Four estimates tested against bounds for the Bose–Hubbard model on an open chain of three sites

The bonds ⟨ij⟩ are 1–2, 2–3. N bosons have H = −Σ t(bᵢ†bⱼ + bⱼ†bᵢ) + Σ U nᵢ(nᵢ − 1)/2. On which side of the lowest eigenvalue E₀ do the usual estimates from three moments of a state φ fall?
  (a) N = 3; t = 2; U = −1 on site 2 and 1 elsewhere; φ is built from a configuration of lowest energy
  (b) N = 3; t = 1; U = 1; φ is built from a configuration of lowest energy

Bounds are rounded outwards (lower ones down, upper ones up), while estimates and Ritz values are rounded to the nearest. Percentages come from the rounded numbers as printed.

(a) Use the symmetric wavefunction ψ of the N positions, labelled by the sites' occupations. A hop from a site with n bosons then carries a factor n. No off-diagonal element is positive, so by Perron–Frobenius some ground state is nonnegative and has every symmetry. Up to the site permutation (1 3), the amplitudes (with their weights) are ψ₁ on 300 (2), ψ₂ on 210 (6), ψ₃ on 201 (6), ψ₄ on 120 (6), ψ₅ on 111 (6), ψ₆ on 030 (1). The weight w counts the configurations that share an amplitude, times N!/Π nᵢ!. H is symmetric for the squared norm Σ wψ², and ⟨H⟩ = Σ wψ(Hψ)/Σ wψ². On the amplitudes, H acts as
  (Hψ)₁ = 3ψ₁ − 6ψ₂
  (Hψ)₂ = −2ψ₁ + ψ₂ − 2ψ₃ − 4ψ₄
  (Hψ)₃ = −2ψ₂ + ψ₃ − 4ψ₅
  (Hψ)₄ = −4ψ₂ − ψ₄ − 4ψ₅ − 2ψ₆
  (Hψ)₅ = −4ψ₃ − 4ψ₄
  (Hψ)₆ = −12ψ₄ − 3ψ₆

φ = (0, 0, 0, 0, 0, 1) has Hφ = (0, 0, 0, −2, 0, −3) and H²φ = (0, 8, 0, 8, 8, 33). Its means of H, H² and H³ are −3, 33, −195, so its energy is η = −3, with variance σ² = 24 and third central moment κ = 48. In the span of φ and Hφ, the Ritz values are η + y ± √(y² + σ²) with y = κ/(2σ²), here −2 ± √(1 + 24) ≈ −7.000, 3.000, and φ's squared overlap with the lower state is p = [1 + y/√(y² + σ²)]/2 ≈ 0.600.

For any positive ψ, the lowest level is a weighted average of the entry-by-entry ratios Hψ/ψ, as the overlap of ψ with that nonnegative ground state shows. So the least ratio is a lower bound (Barta), while ⟨H⟩ is an upper bound. ψ = (8, 15, 10, 29, 17, 56) gives Hψ = (−66, −137, −88, −269, −156, −516), with ratios of about −8.25, −9.13, −8.8, −9.28, −9.18, −9.21. The least gives E₀ ≥ −269/29 ≥ −9.2759, and ⟨H⟩ = (−1056 − 12330 − 5280 − 46806 − 15912 − 28896)/(128 + 1350 + 600 + 5046 + 1734 + 3136) ≤ −9.1945.

Hence −9.2759 ≤ E₀ ≤ −9.1945, a gap of 1.3% of the trial energy's depth below the best unsymmetrized configuration (at −3). Numerically (uncertified) E₀ ≈ −9.1970, so the lower bound has 97% of the slack.

Set against that enclosure, the estimates from φ (with the Ritz values and p unrounded) are
  Weinstein, η − σ: −7.899, above E₀
  Temple, η − σ²/(β − η) with the upper Ritz value for β: −7.000, above E₀
  Davidson, which multiplies the lower Ritz value's gain on η by 2 − p: −8.600, above E₀
  connected moments, η − σ⁴/κ: −15.000, below E₀
Temple's formula has returned the lower Ritz value, an upper bound: it needs a β that is at most the second level. Weinstein's interval η ± σ always holds some level, but here not the lowest.

(b) Now
  (Hψ)₁ = 3ψ₁ − 3ψ₂
  (Hψ)₂ = −ψ₁ + ψ₂ − ψ₃ − 2ψ₄
  (Hψ)₃ = −ψ₂ + ψ₃ − 2ψ₅
  (Hψ)₄ = −2ψ₂ + ψ₄ − 2ψ₅ − ψ₆
  (Hψ)₅ = −2ψ₃ − 2ψ₄
  (Hψ)₆ = −6ψ₄ + 3ψ₆

φ = (0, 0, 0, 0, 1, 0) has Hφ = (0, 0, −2, −2, 0, 0) and H²φ = (0, 6, −2, −2, 8, 12). Its means of H, H² and H³ are 0/6, 48/6, 48/6, so η = 0, with σ² = 8 and κ = 8. The Ritz values are 1/2 ± √(1/4 + 8) ≈ −2.372, 3.372, and p ≈ 0.587.

ψ = (19, 38, 34, 55, 54, 53) gives Hψ = (−57, −125, −112, −182, −178, −171), with ratios of about −3, −3.29, −3.29, −3.31, −3.30, −3.23. The least gives E₀ ≥ −182/55 ≥ −3.3091, and ⟨H⟩ = (−2166 − 28500 − 22848 − 60060 − 57672 − 9063)/(722 + 8664 + 6936 + 18150 + 17496 + 2809) ≤ −3.2916.

Hence −3.3091 ≤ E₀ ≤ −3.2916, a gap of 0.53% of the trial energy's depth below the best unsymmetrized configuration (at 0). Numerically E₀ ≈ −3.2919, so the lower bound has 98% of the slack.

Set against that enclosure, the estimates from φ (with the Ritz values and p unrounded) are
  Weinstein: −2.828, above E₀
  Temple: −2.372, above E₀
  Davidson: −3.352, below E₀
  connected moments: −8.000, below E₀